A one-dimensional cluster A₂BC with contact forces

The real line holds two bosons A of mass 1, one particle B of mass 4 and a fixed centre C. H = Σpᵢ²/2mᵢ + Σgᵢⱼδ(xᵢ − xⱼ) over six pairs (ħ = 1), where g(AA) = −1, g(AB) = 2, g(AC) = −4 and g(BC) = −1. Is A₂BC stable, and where is the bottom E of its spectrum?

Decimal bounds are rounded outwards (lower ones down, upper ones up). Percentages come from the printed bounds.

A pair of reduced mass μ has the cusp exp(−κ|x|), with κ = −μg: κ(AA) = 1 × 1/2 = 1/2, κ(AB) = −2 × 4/5 = −8/5, κ(AC) = 4 × 1 = 4 and κ(BC) = 1 × 4 = 4. So A₂ is bound at −½ × 1/2 × 1 = −1/4, AC is bound at −½ × 4 × 4 = −8 and BC is bound at −½ × 4 × 1 = −2.

Share each particle's kinetic energy equally among its attractive pairs (two for A, one for B), which then have reduced masses μ(AA) = 1, μ(AC) = 2 and μ(BC) = 4. Dropping the AB repulsion leaves E ≥ −Σμg²/2 = −69/2 = −34.5000.

Barta: E is at least the least Hψ/ψ of any positive ψ. The product ψ of the six cusps cancels every δ, and decays in each gap at the rate a = Σκ of the pairs spanning it. With vᵢ = −∂ᵢ ln ψ/mᵢ, the six orderings up to reflection have
ordering | a | v | Hψ/ψ = −Σ½mv² | probability
AABC | 29/10, 24/5, 12 | −29/10, −19/10, −9/5, 0 | −841/200 − 361/200 − 162/25 = −1249/100 | 0.0307
AACB | 29/10, 24/5, 4/5 | −29/10, −19/10, 0, 1/5 | −841/200 − 361/200 − 2/25 = −609/100 | 0.4611
ABAC | 29/10, 69/10, 12 | −29/10, −1, −51/10, 0 | −841/200 − 2 − 2601/200 = −1921/100 | 0.0214
ABCA | 29/10, 69/10, 29/10 | −29/10, −1, 0, 29/10 | −841/200 − 2 − 841/200 = −1041/100 | 0.0885
ACAB | 29/10, 69/10, 4/5 | −29/10, 0, 61/10, 1/5 | −841/200 − 3721/200 − 2/25 = −2289/100 | 0.3208
BAAC | 4/5, 69/10, 12 | −1/5, −61/10, −51/10, 0 | −2/25 − 3721/200 − 2601/200 = −3169/100 | 0.0775
The least value, in BAAC, proves E ≥ −3169/100 = −31.6900. The probabilities go as 1/Πa, and averaging with their unrounded values gives E ≤ −14.3229.

The v need not be a gradient. Squaring ∂ᵢ + mᵢvᵢ proves E ≥ −max Σ½mv² whenever the separation speeds of two neighbours, before and after their exchange, add up to at least −2g: 2 for AA, −4 for AB, 8 for AC and 2 for BC. The centre C keeps v = 0. The optimum rounds to this, with v reversed and negated in mirror images.
ordering | v | Σ½mv²
AABC | −3.03, −1.36, −2.16, 0 | 14.84645
AACB | −4.74, −3.74, 0, 0 | 18.2276
ABAC | −2.88, −1, −3.71, 0 | 13.02925
ABCA | −2.1, −1.2, 0, 4.59 | 15.61905
ACAB | −4.26, 0, 4.26, 0 | 18.1476
BAAC | 0, −4.74, −3.74, 0 | 18.2276
In ACAB, for instance, AC has 4.26 + 3.74 = 8 with CAAB, CA has 4.26 + 3.74 = 8 with AACB and AB has −4.26 + 0.9 = −3.36 with ACBA. Hence E ≥ −18.2276.

For an upper bound, let the rate in a gap depend freely on the two groups that it separates: a = 4.4 for A–ABC, 0.01 for B–A₂C, 8.2 for C–A₂B, 8.2 for A₂–BC and 4.4 for AB–AC.
ordering | probability | v | Σ½mv² | contacts Σga
AABC | 0.0003 | −4.4, −3.8, 0, 0 | 16.90 | −4.4 + 16.4 − 8.2 = 3.8
AACB | 0.2583 | −4.4, −3.8, 0, 0.0025 | 16.90 | −4.4 − 32.8 − 0.01 = −37.21
ABAC | 0.0006 | −4.4, 0, −3.8, 0 | 16.90 | 8.8 + 8.8 − 32.8 = −15.2
ABCA | 0.0011 | −4.4, 0, 0, 4.4 | 19.36 | 8.8 − 4.4 − 17.6 = −13.2
ACAB | 0.4814 | −4.4, 0, 4.39, 0.0025 | 19.32 | −17.6 − 17.6 + 0.02 = −35.18
BAAC | 0.2583 | −0.0025, −4.39, −3.8, 0 | 16.86 | 0.02 − 4.4 − 32.8 = −37.18
The unrounded entries give E ≤ −18.1185, and sums of 3, 8 and 24 such functions, with identical particles told apart and then symmetrized, give −18.1274, −18.1500 and −18.1627 (1.3 s).

Against E ≤ −18.1627, relative gaps are 90% for shared kinetic energy, 74% for Barta and 0.14% for the unrounded v, whose bound is −18.1878 (20 ms). Dropping the AB repulsion lowers that to −20.187.

The same bound on the fragments gives thresholds of at least −18.1878 for B + A₂C, at least −8.0419 for A + ABC, −8 for AB + AC, −9/4 for A₂ + BC and at least −0.2501 for C + A₂B. The upper bound is not below the value for B + A₂C, so stability is left open.